Replacing an exponential by a rational function for a Gaussian well on the line

(a) A particle on the line has H = −d²/dx² + V with V = x²/4 − 20e^(−x²) (ħ²/2m = 1). E₀ is its lowest energy. Enclose E₀ using only rational arithmetic for the lower bound.
(b) As in (a), with V = 4x² − 20e^(−x²).

Bounds are rounded outwards (lower ones down, upper ones up). Gaps and percentages come from the rounded numbers as printed.

(a) The ground state has no node, so work among even states.

For real W(x), integrating ‖ψ′ + Wψ‖² by parts gives H = A†A + U, with A = d/dx + W and U = V + W′ − W² (W(0) = 0 leaves no boundary term). As A†A ≥ 0, E₀ ≥ inf U, and a number lies under U if the difference can be written with no negative term. Cutting the series of e^(x²) makes the well deeper, so V may be replaced by a rational function under it.

With V ≥ x²/4 − 20/(1 + x²) and W = 23x/(3(x² + 2)),
  W′ − W² = −46(13x² − 3)/(9(x² + 2)²)
  (x² + 1)(x² + 2)²(U + 81/5) = x⁸/4 + 349x⁶/20 − 31x⁴/9 − 23x²/45 + 2/15 = (x² − 1/5)²(x⁴/4 + 351x²/20 + 10/3) + 209x⁴/900 + 541x²/4500 ≥ 0
so E₀ ≥ −81/5 = −16.2.

With V ≥ x²/4 − 20/(1 + x² + x⁴/2) and W = 8x/(x² + 2),
  W′ − W² = −8(9x² − 2)/(x² + 2)²
  (x² + 2)²(x⁴ + 2x² + 2)(U + 193/12) = x¹⁰/4 + 211x⁸/12 + 28x⁶ + 367x⁴/6 − 38x²/3 + 2/3 = (361/6)(x² − 2/19)² + x¹⁰/4 + 211x⁸/12 + 28x⁶ + x⁴ ≥ 0
so E₀ ≥ −193/12 > −16.084.

With V ≥ x²/4 − 20/(1 + x² + x⁴/2 + x⁶/6) and W = 159x/(10(x² + 4)),
  W′ − W² = −159(169x² − 40)/(100(x² + 4)²)
  (x² + 4)²(x⁶ + 3x⁴ + 6x² + 6)(U + 641/40) = x¹²/4 + 751x¹⁰/40 − 16187x⁸/200 + 503x⁶/25 + 12909x⁴/100 + 7047x²/50 = x⁴(x² − 8/3)²(x⁴/4 + 2413x²/120 + 14719/600) + (215/27)x²(x² − 4)² + 9907x⁴/540 + 18269x²/1350 ≥ 0
so E₀ ≥ −641/40 = −16.025.

Upper bound. With the true V, ψ = e^(−ax²/2) has ⟨H⟩ = a/2 + 1/(8a) − 20(a/(a + 1))^(1/2), least near a = 3.78. For a = 11/3, E₀ ≤ 11/6 + 3/88 − 20(11/14)^(1/2) < −15.860.

So −16.025 ≤ E₀ ≤ −15.860, a gap of 8.8% of the kinetic energy (1.88). Numerically (uncertified) E₀ ≈ −15.8717. On the same scale the lower bounds −16.200, −16.084 and −16.025 miss it by 17%, 11% and 8.2%, and the upper by 0.62%.

(b) With V ≥ 4x² − 20/(1 + x²) and W = 17x/(x² + 4),
  W′ − W² = −34(9x² − 2)/(x² + 4)²
  (x² + 1)(x² + 4)²(U + 473/30) = 4x⁸ + 1553x⁶/30 − 881x⁴/10 + 222x²/5 + 4/15 = (x² − 4/5)²(4x⁴ + 349x²/6 + 5/12) + 199x⁴/100 + 196x²/25 ≥ 0
so E₀ ≥ −473/30 > −15.767.

With V ≥ 4x² − 20/(1 + x² + x⁴/2) and W = 73x/(4(x² + 4)),
  W′ − W² = −73(77x² − 16)/(16(x² + 4)²)
  (x² + 4)²(x⁴ + 2x² + 2)(U + 309/20) = 4x¹⁰ + 1109x⁸/20 − 973x⁶/16 + 1907x⁴/40 − 281x²/40 + 2/5 = (x² − 1/8)²[(x² − 1/2)²(4x² + 1209/20) + 203x²/16 + 839/80] + 12163x⁴/1280 + 541x²/5120 ≥ 0
so E₀ ≥ −309/20 = −15.45.

Upper bound. With the true V, ψ = e^(−ax²/2) has ⟨H⟩ = a/2 + 2/a − 20(a/(a + 1))^(1/2), least near a = 4.32. For a = 13/3, E₀ ≤ 13/6 + 6/13 − 20(13/16)^(1/2) = 205/78 − 5√13 < −15.399.

So −15.450 ≤ E₀ ≤ −15.399, a gap of 2.4% of the kinetic energy (2.15). Numerically (uncertified) E₀ ≈ −15.4047. On the same scale the lower bounds −15.767 and −15.450 miss it by 17% and 2.1%, and the upper by 0.27%.